Closed-walk bounds for the Γ-matrix Kitaev model on the bilayer ruby lattice, K = (1, 1, 1)

Spins 3/2, each with five anticommuting Hermitian matrices Γ that square to 1, sit on the infinite bilayer ruby lattice. Its 2D cell has twelve sites (A1 to A12), and A4(0,1) is A4 shifted by (0,1) cells. Each cell's 30 bonds form three symmetry classes:
class 1, K₁ = 1: A1–A3, A1–A9, A2–A4, A2–A5, A3–A9, A4–A5, A6–A8, A6–A12, A7–A10, A7–A11, A8–A12, A10–A11 (in a layer, making triangles)
class 2, K₂ = 1: A1–A2, A1–A4(0,1), A2–A9(−1,0), A3–A4(1,0), A3–A5, A5–A9(0,−1), A6–A10(1,0), A6–A11, A7–A8, A7–A12(−1,0), A8–A10(0,1), A11–A12(0,−1) (in a layer, making hexagons)
class 3, K₃ = 1: A1–A8, A2–A7, A3–A6, A4–A10, A5–A11, A9–A12 (rungs, making dimers)
A site uses a different Γ for each of its bonds in H = Σ K ΓᵢΓⱼ. Bound the ground-state energy per site, e, without assuming a flux sector.

Bounds are rounded outwards (lower ones down, upper ones up), and any percentage after “over” down. Gaps come from the printed bounds.

Kitaev's mapping turns H into free Majorana fermions with conserved bond signs uᵢⱼ = −uⱼᵢ = ±1. For the best signs, e = −⟨|ε|⟩/2, averaged over the eigenvalues ε of Mᵢⱼ = iKuᵢⱼ. Row sums show |ε| ≤ 5. The moments μₙ = ⟨εⁿ⟩ count closed walks, and odd loops cancel against their reverses. Let w₁, w₂, w₃ be the mean product of iu around these loops, from −1 (π flux) to 1:
w₁: A1–A2–A5–A3, six squares a cell
w₂: A1–A2–A7–A8, six squares a cell
w₃: A1–A3–A6–A8, six squares a cell
With ΣK² = 5 at A1,
  μ₂ = 5
  μ₄ = 45 + 4w₁ + 4w₂ + 4w₃
  μ₆ = 483 + 96w₁ + 96w₂ + 96w₃ + 80v
where −1 ≤ v ≤ 1 averages the 80 further loops a cell that 6 steps can trace.

Cauchy–Schwarz gives e ≥ −√μ₂/2 ≥ −1.1181. An even polynomial that touches t = |ε| from above at 2 and 3 uses more:
  1116 + 583t² − 32t⁴ + t⁶ − 1500t = (t − 2)²(t − 3)²(31 + 10t + t²) ≥ 0.
Averaging gives 1500⟨|ε|⟩ ≤ 3074 − 32w₁ − 32w₂ − 32w₃ + 80v, which is at most 3250, at w₁ = −1, w₂ = −1, w₃ = −1 and v = 1. So e ≥ −13/12 > −1.0834.

For a trial sector, take u = 1 along each bond as listed, but −1 on A7–A11, A2–A9(−1,0), A3–A5, A7–A12(−1,0), A4–A10 and A9–A12, repeated in every cell. Then w₁ = −1, w₂ = −1 and w₃ = −1, and this sector has μ₄ = 33 and μ₆ = 251. Hölder's inequality gives e ≤ −√(μ₂³/μ₄)/2 ≤ −0.9731, and polynomials under |ε| of degree 8 and 60 give −1.0555 and −1.0690. An uncertified band sum is −1.0691.

Any even polynomial above |ε| on [0, 5] bounds e from below once every loop is given its worst flux. A linear program picks one of each degree, and Sturm's theorem checks it. The last two columns describe the uncertified optimum, and like the gap they use the loop relations.
degree | loop types | e ≥ | with loop relations | relative gap to −1.0690 | touches at t | w₁, w₂, w₃
2 | 0 | −1.1181 | −1.1181 | 4.6% | 2.2 | –
4 | 3 | −1.1004 | −1.1004 | 2.9% | 2.1, 5.0 | −1, −1, −1
6 | 12 | −1.0827 | −1.0721 | 0.29% | 1.6, 2.9 | −1, −1, −1
8 | 44 | −1.0827 | −1.0715 | 0.23% | 1.6, 2.8, 5.0 | −1, −1, −1
10 | 239 | −1.0827 | −1.0698 | 0.075% | 1.5, 2.6, 3.1 | −0.99, −0.99, −0.99
The 5034 loop relations at degree 10 are among the linear inequalities that follow when two loops' signs fix that of a third.

The best lower bound is the table's entry for degree 10 with loop relations, from a separate polynomial that isn't printed. So −1.0698 ≤ e ≤ −1.0690. At degree 10 with the loop relations, w₁ ≥ −0.94 would force e ≥ −1.0689, so over 97% of those squares have π flux; and w₂ ≥ −0.95 would force e ≥ −1.0687, so over 97% of those squares have π flux; and w₃ ≥ −0.95 would force e ≥ −1.0688, so over 97% of those squares have π flux.